Weighted cluster bounds for the Hubbard model on a chain with triangles and four sites per cell at n = 1

Spin-½ electrons move on an infinite one-dimensional lattice with sites A, B, C and D in each cell. Each cell's bonds, with the far end's cell offset in brackets, are of four types:
  α: A–B
  β: A–C
  γ: A–D, A–D(1)
  δ: B–D, B–D(1)
Coordination numbers are 4 for A and D, 3 for B, and 1 for C.

  H = −Σ_bonds t T_ij + Σ_sites U d_i,

with T_ij = Σ_σ (c†_iσ c_jσ + h.c.), n_i = n_i↑ + n_i↓ and d_i = n_i↑ n_i↓. Here t = 1 and U = 10. There is n = 1 electron per site, and e is the ground-state energy per site. How well do clusters of 2 to 7 sites, and stars, bound e from below?

Bounds are rounded outwards (lower ones down, upper ones up), and levels are rounded down unless marked “about”. Unless stated otherwise, gaps and percentages come from the printed numbers.

Single bonds. Sharing each site's terms equally among its bonds writes H − μ Σ n_i, with μ = 5, as a sum of two-site operators h.
  α, 1 per cell (1 = A, 2 = B): h = −T_12 + 2.5 d_1 + (10/3) d_2 − 1.25 n_1 − (5/3) n_2. With N = 0 to 4 electrons the lowest levels are 0, −35/24 − (1/24)√601 ≥ −2.4799, −3.9336, −35/24 − (1/24)√601 ≥ −2.4799 and 0.
  β, 1 per cell (1 = A, 2 = C): h = −T_12 + 2.5 d_1 + 10 d_2 − 1.25 n_1 − 5 n_2. The levels are 0, −5.25, −3.125 − 0.125√881 ≥ −6.8353, −5.25 and 0.
  γ, 2 per cell (1 = A, 2 = D): h = −T_12 + 2.5(d_1 + d_2) − 1.25(n_1 + n_2). The levels are 0, −2.25, −1.25 − 0.25√89 ≥ −3.6085, −2.25 and 0.
  δ, 2 per cell (1 = B, 2 = D): h = −T_12 + (10/3) d_1 + 2.5 d_2 − (5/3) n_1 − 1.25 n_2. The levels are 0, −35/24 − (1/24)√601 ≥ −2.4799, −3.9336, −35/24 − (1/24)√601 ≥ −2.4799 and 0.
A cell has ⟨Σ n_i⟩ = 4, so e ≥ [−3.9336 − 6.8353 + 2 × (−3.6085) + 2 × (−3.9336) + 5 × 4]/4 ≥ −1.4633.

Stars. Give each site its own terms, with μ = 5, and half of each of its bonds. Its neighbours then enter through a single orbital 2, with hopping ½√(Σt²).
  A: Σt² = 4 × 1², so h = −T_12 + 10 d_1 − 5 n_1, with lowest level −2.5 − 0.5√41 ≥ −5.7016 at N = 2.
  B: Σt² = 3 × 1², so h = −√0.75 T_12 + 10 d_1 − 5 n_1, with lowest level −2.5 − 0.5√37 ≥ −5.5414 at N = 2.
  C: Σt² = 1², so h = −0.5 T_12 + 10 d_1 − 5 n_1, with lowest level −2.5 − 0.5√29 ≥ −5.1926 at N = 2.
  D: Σt² = 4 × 1², so h = −T_12 + 10 d_1 − 5 n_1, with lowest level −2.5 − 0.5√41 ≥ −5.7016 at N = 2.
So e ≥ [−5.7016 − 5.5414 − 5.1926 − 5.7016 + 5 × 4]/4 = −0.5343.

Upper bounds come from trial states. Uncorrelated sites, filled at random so as to minimize just the on-site terms, have energy 0. A Hartree–Fock state (local spins up to 0.49, hardly any net spin) gives e ≤ −0.2452. Matrix-product states of bond dimension 16, 40 and 100 give e ≤ −0.3050, −0.3135 and −0.3138. A gap is the distance from a lower bound to −0.3138, relative to the energy 0.3138 gained over the uncorrelated sites.

Anderson's clusters. Averaging a ground state over the lattice's symmetries keeps its energy and gives equivalent terms equal means. So if a cluster operator h has the same total coefficient, for each type of term, as one cell of H − μ Σ n_i, then 4e − 4μ = ⟨h⟩, which is at least the lowest level λ of h over all sectors of particle number and Sᶻ. Each bound has its own best μ, and a cluster's means refer to a mixture of the lowest states of h with the right density. Several clusters (I, II, …) may share h, and then their λ add. In equal sharing, each of them counts once for every symmetric copy that it has per cell. The table gives the lower bound on e when each total is shared equally, and when the shares are optimized. Sites are named by position, so B1 is site B of cell 1.
row | sites | shape | bonds | largest sector | equal weights | optimized | gap | seconds
(a) | A0 B0 D0; A0 B0 C0 | triangle; path | 1α 1γ 1δ; 1α 1β | 9 | −0.7560 | −0.7008 | 123% | 0.2
(b) | A0 B0 C0 D0 | triangle, one dangling site | 1α 1β 1γ 1δ | 36 | −0.6066 | −0.6066 | 93% | <0.1
(c) | A0 B0 C0 D0 D1 | two triangles, one dangling site | 1α 1β 2γ 2δ | 100 | −0.3972 | −0.3972 | 27% | 0.1
(d) | A0 B0 C0 A1 B1 D1 | two triangles, one dangling site | 2α 1β 2γ 2δ | 400 | −0.4339 | −0.4070 | 30% | 0.6
(e) | A0 B0 C0 D0 B1 D1 | two triangles, two dangling sites | 1α 1β 2γ 3δ | 400 | −0.4027 | −0.3655 | 16% | 0.7
(f) | A0 B0 C0 D0 A1 B1 D1 | three triangles, one dangling site | 2α 1β 3γ 3δ | 1225 | −0.4234 | −0.3395 | 8.2% | 2
With equal weights (d), (e) and (f) each lose to some smaller cluster. Optimized, (e) with 6 sites beats every equal-weight row.

Number the sites as listed, from 1. Row (a) has bonds α 12, γ 13, δ 23 in I and α 12, β 13 in II. Its optimized weights, at μ = 5.6, round to
  h on I = −0.99 T_12 − 2 T_13 − 2 T_23 + 9.07 d_1 + 10 d_2 + 10 d_3 − 4.53 n_1 − 5.6 n_2 − 5.6 n_3.
  h on II = −0.01 T_12 − T_13 + 0.93 d_1 + 10 d_3 − 1.07 n_1 − 5.6 n_3.
With 0, 1, 2, … electrons the lowest levels are about 0.00, −8.70, −15.43, −17.879, −14.66, −9.20, −2.39 on I; 0.00, −5.81, −7.324, −7.324, −7.324, −7.02, −2.41 on II. The proved minima give e ≥ [−17.8793 − 7.3241 + 5.6 × 4]/4 ≥ −0.7009. A separate certificate, not shown, has less rounded coefficients, and its own minima over all particle numbers give −0.7008.

Row (d) has bonds α 12 45, β 13, γ 16 46, δ 26 56. Its optimized weights, at μ = 5.29, round to
  h = −0.69 T_12 − 0.31 T_45 − T_13 − 1.36 T_16 − 0.64 T_46 − 1.02 T_26 − 0.98 T_56 + 10.03 d_1 − 0.03 d_4 + 5.19 d_2 + 4.81 d_5 + 10 d_3 + 10 d_6 − 5.27 n_1 − 0.02 n_4 − 2.69 n_2 − 2.6 n_5 − 5.29 n_3 − 5.29 n_6.
The levels are about 0.00, −7.34, −13.35, −17.93, −20.74, −22.790, −22.789, −22.783, −20.98, −18.11, −14.15, −8.84, −2.32. The proved minimum gives e ≥ [−22.7898 + 5.29 × 4]/4 ≥ −0.4075. A separate certificate with less rounded coefficients gives −0.4070.

Row (e) has bonds α 12, β 13, γ 14 16, δ 24 26 56. Its optimized weights, at μ = 4.1, round to
  h = −T_12 − T_13 − 0.77 T_14 − 1.23 T_16 − 0.57 T_24 − T_26 − 0.43 T_56 + 10 d_1 + 9.82 d_2 + 0.18 d_5 + 10 d_3 + 0.76 d_4 + 9.24 d_6 − 4.1 n_1 − 4.15 n_2 + 0.05 n_5 − 4.1 n_3 − 0.14 n_4 − 3.96 n_6.
The levels are about 0.00, −6.50, −11.77, −15.62, −17.64, −17.861, −17.862, −17.57, −16.85, −12.64, −6.78, −0.24, 7.20. The proved minimum gives e ≥ [−17.8620 + 4.1 × 4]/4 = −0.3655.

Row (f) has bonds α 12 56, β 13, γ 14 17 57, δ 24 27 67. In its certificate, at μ = 4.86, h is the sum over rows of the coefficient times the average of the operators.
operators | equal share | mean at equal shares (uncertified) | optimized coefficient, rounded
T_ij on α bonds, total −1:
  T_12 | 1/2 | 0.11 | −0.89
  T_56 | 1/2 | 0.02 | −0.11
T_ij on γ bonds, total −2:
  T_14 | 1/3 | 0.35 | −0.59
  T_17 | 1/3 | 0.35 | −1.03
  T_57 | 1/3 | 0.67 | −0.38
T_ij on δ bonds, total −2:
  T_24 | 1/3 | 0.85 | −0.47
  T_27 | 1/3 | 0.43 | −1.01
  T_67 | 1/3 | 0.67 | −0.52
d_i on A, total 10:
  d_1 | 1/2 | 0.06 | 10
  d_5 | 1/2 | 0.03 | 0
d_i on B, total 10:
  d_2 | 1/2 | 0.04 | 9.04
  d_6 | 1/2 | 0.03 | 0.96
d_i on D, total 10:
  d_4 | 1/2 | 0.03 | 0.27
  d_7 | 1/2 | 0.05 | 9.73
n_i on A, total −4.86:
  n_1 | 1/2 | 1.02 | −4.84
  n_5 | 1/2 | 1.01 | −0.02
n_i on B, total −4.86:
  n_2 | 1/2 | 1.00 | −4.22
  n_6 | 1/2 | 1.01 | −0.64
n_i on D, total −4.86:
  n_4 | 1/2 | 0.99 | −0.24
  n_7 | 1/2 | 0.98 | −4.62
The terms that leave no choice add −T_13 + 10 d_3 − 4.86 n_3.
The levels are about 0.00, −6.84, −12.56, −17.00, −19.78, −20.49, −20.799, −20.798, −20.792, −20.68, −20.31, −16.58, −11.51, −5.51, 1.12. The proved minimum gives e ≥ [−20.7994 + 4.86 × 4]/4 ≥ −0.3399. A separate certificate with less rounded coefficients gives −0.3395. Equal weights let ⟨T_24⟩ exceed ⟨T_27⟩ by 0.42, and the optimum brings both to about 0.58.

Reweighting (f) gains 0.0839, or 77% of its gap at equal weights. By the unrounded bounds of separate runs, reweighting only T_ij gives 9% of that gain, only d_i gives 8% and only n_i gives 1%. Reweighting all but T_ij gives 33%, all but d_i gives 10% and all but n_i gives 39%.

The gap 0.0257 of (f) splits among the terms of H by the difference of their uncertified means:
term | coefficient per site | mean in the bound | in the best trial state | part of the gap
T_ij on α bonds | −0.25 | 0.10926 | 0.16220 | −0.013
T_ij on β bonds | −0.25 | 0.69155 | 0.69628 | −0.001
T_ij on γ bonds | −0.5 | 0.35593 | 0.29331 | 0.031
T_ij on δ bonds | −0.5 | 0.57507 | 0.48419 | 0.045
d_i on A | 2.5 | 0.04238 | 0.03781 | −0.011
d_i on B | 2.5 | 0.03127 | 0.02686 | −0.011
d_i on C | 2.5 | 0.01945 | 0.01867 | −0.002
d_i on D | 2.5 | 0.03740 | 0.03246 | −0.012

Result: −0.3395 ≤ e ≤ −0.3138, a gap of 8.2%. The lower bound comes from the separate certificate for row (f). The best mean-field energy found, −0.2452, is too high by 0.0686 to 0.0943.